Certified bond orders and spin correlations of a 3×3 torus in the Hubbard model

The nine sites have one orbital each, and the 18 bonds are 1–2–3, 4–5–6, 7–8–9, 1–3, 1–4, 1–7, 2–5, 2–8, 3–6, 3–9, 4–6, 4–7, 5–8, 6–9 and 7–9. The Hamiltonian is H = −t Σ hᵢⱼ + U Σ nᵢ↑nᵢ↓, where hᵢⱼ = Σσ (c†ᵢσ cⱼσ + h.c.) hops along a bond. Here t = 1 and U = 2, so energies are in units of t.

Consider the lowest state of this finite lattice model with eight electrons and total spin S = Sᶻ = 0, or the equal mixture if there are several. We bound its expectation values of four local operators X, such as h₁₂, n₁↑n₁↓ and S₁·S₂. A bond's order is ⟨hᵢⱼ⟩/2.

Bounds are rounded outwards (lower ones down, upper ones up). Ratios and percentages come from the printed numbers.

The one-electron levels are −4, −1 (four times) and 2 (four times), so eight free electrons leave an open shell, with six in the four orbitals at −1. A Lanczos vector of spin 0 over 15,876 determinants shows that the lowest singlet has ⟨H⟩ ≤ −11.2182, against −10.7673 for the best determinant found, a correlation energy of 0.4509. So that singlet's ⟨X⟩ lies between the least and greatest values over all moments that obey its ceiling on ⟨H⟩, make ⟨A†B⟩ a positive semidefinite matrix, and have ⟨A†Z⟩ = 0 for Z = Σnᵢ − 8 and the total Sᶻ and S⁺. They are also invariant under spin rotations and the 72 permutations of the sites that preserve H. A and B run over 1, cᵢσ, nᵢ, nᵢ↑nᵢ↓, cᵢ↑cᵢ↓ and the spins Sᵢ and the families below, together with adjoints, spin-rotated images and i ↔ j.

level | added | moments | ⟨H⟩ ≥ | room under the ceiling | room/correlation energy | seconds for all X
1 | nᵢ↓cᵢ↑ on the 9 sites | 18 | −12.3179 | 1.0997 | 244% | 0.3
2 | Sᶻᵢcⱼ↑ + S⁻ᵢcⱼ↓ on the 18 bonds; Sᶻᵢcₖ↑ + S⁻ᵢcₖ↓ on the 18 pairs i, k two bonds apart | 70 | −11.3841 | 0.1659 | 37% | 1.2
3 | nᵢcⱼ↑ on the 18 bonds; c†ⱼ↓cᵢ↑cᵢ↓ on the 18 bonds; c†c and cc on all 36 pairs (the D, Q and G conditions) | 177 | −11.3034 | 0.0852 | 19% | 6.4
4 | stationarity conditions, ⟨[H, A†B]⟩ = 0, true of any eigenstate, for A and B of the form cᵢ↑ or nᵢ↓cᵢ↑ | 177 | −11.3034 | 0.0852 | 19% | 5.9

Each end of each interval on ⟨X⟩ has its own verified certificate.

X | level 1 | level 2 | level 3 | level 4 | symmetry-averaged trial state
h₁₂ | [0.663, 0.778] | [0.713, 0.774] | [0.7206, 0.7656] | [0.7315, 0.7595] | 0.7492
n₁↑n₁↓ | [0.040, 0.155] | [0.089, 0.151] | [0.0973, 0.1424] | [0.1082, 0.1362] | 0.1259
S₁·S₂ | [−0.31, 0.16] | [−0.169, −0.056] | [−0.155, −0.103] | [−0.151, −0.104] | −0.133
S₁·S₅ | [−0.31, 0.16] | [−0.063, 0.038] | [−0.017, 0.028] | [−0.017, 0.027] | 0.014

No level proves that the spins on sites 1 and 5 are ferromagnetically correlated, as in the trial state. Stationarity narrows the intervals by 2% for S₁·S₅ up to 38% for n₁↑n₁↓.

A worse trial state raises the ceiling. At level 3 the interval for h₁₂ then grows like this:

ceiling raised by | room | interval | width/√room
0 | 0.0852 | [0.7206, 0.7656] | 0.15
0.09 | 0.1752 | [0.7063, 0.7709] | 0.15
0.3 | 0.3852 | [0.6803, 0.7763] | 0.15
1 | 1.0852 | [0.6154, 0.7778] | 0.16

From the first row to the third, the width goes as the room to the power 0.50, near the ½ expected if the least energy at fixed ⟨X⟩ is quadratic in ⟨X⟩.